Pair binding on a seven-site cluster with 18 bonds in the repulsive Hubbard model, over a range of U

The seven sites have one orbital each, and the 18 bonds are 1–2–3–4–5, 1–3, 1–4, 1–5, 1–6, 1–7, 2–4, 2–5, 2–6, 2–7, 3–5, 3–6, 3–7, 4–6 and 4–7. The Hamiltonian is H = −t Σ hᵢⱼ + U Σ nᵢ↑nᵢ↓, where hᵢⱼ = Σσ (c†ᵢσ cⱼσ + h.c.) hops along a bond. Here t = 1, so energies are in units of t.

E(N) is the lowest energy of this finite model with N electrons, and Δ = E(12) + E(10) − 2E(11) is negative when a pair binds. What is its sign throughout 3 ≤ U ≤ 8?

Lower bounds are rounded down, and intervals where Δ's sign is proved are rounded inwards. Percentages come from the printed intervals.

The one-electron levels are −5.275, 0 (twice), 1 (three times) and 2.275, so 11 free electrons leave an open shell, with five in the three orbitals at 1. Values on a grid prove nothing in between, but each E is a minimum of functions linear in U, and so is concave. It therefore lies above the chord through any two lower bounds, between their points, and below the straight line ⟨H(U)⟩ of any one trial state, whose slope is that state's number of doubly occupied sites. The lower bounds below come from verified Cholesky factorizations (the numbers of multiplets are 441 for N = 10, 147 for N = 11 and 49 for N = 12; 0.2 s in all), and the lines from the lowest state at each point, rounded upwards.

U | E(10) ≥ | line above E(10) | E(11) ≥ | line above E(11) | E(12) ≥ | line above E(12)
3 | 2.9537 | −6.3 + 3.0846U | 6.8910 | −5.3493 + 4.0802U | 10.8039 | −4.415 + 5.073U
4 | 6.0262 | −6.2224 + 3.0622U | 10.9603 | −5.2788 + 4.0599U | 15.8682 | −4.3584 + 5.0567U
6 | 12.1227 | −6.102 + 3.0375U | 19.0541 | −5.1662 + 4.0368U | 25.9594 | −4.2602 + 5.0367U
8 | 18.1840 | −6.0158 + 3.025U | 27.1144 | −5.0834 + 4.0248U | 36.0205 | −4.1827 + 5.0255U

The lines above the mean of E(10) and E(12) from U = 6 and 8 meet at U ≈ 6.90717, at a height of 22.7038. The rival chord, under E(11), is at 22.7101 there and clears both ends too, so Δ < 0 on that whole interval. Between U = 6 and 8, the chord under E(11) minus the line −5.1811 + 4.0371U above the mean of E(10) and E(12) goes from 0.0126 to −0.0013, which gives Δ < 0 from 6 up to 7.812. The points were chosen one at a time, each near the middle of a long stretch that was still open. Using every interval's chords and the lines from its two ends, they decide this much:

point added | proved | share of the range left open
3 and 8 | Δ < 0 on (3, 3.35) and (7.41, 8) | 81%
6 | Δ < 0 on (3, 3.49) and (5.28, 8) | 36%
4 | Δ < 0 on (3, 8) | 0%

Repulsion alone thus binds a pair here: at U = 4, two copies of the cluster gain at least 0.0258 (in units of t) by holding 10 and 12 electrons instead of 11 each.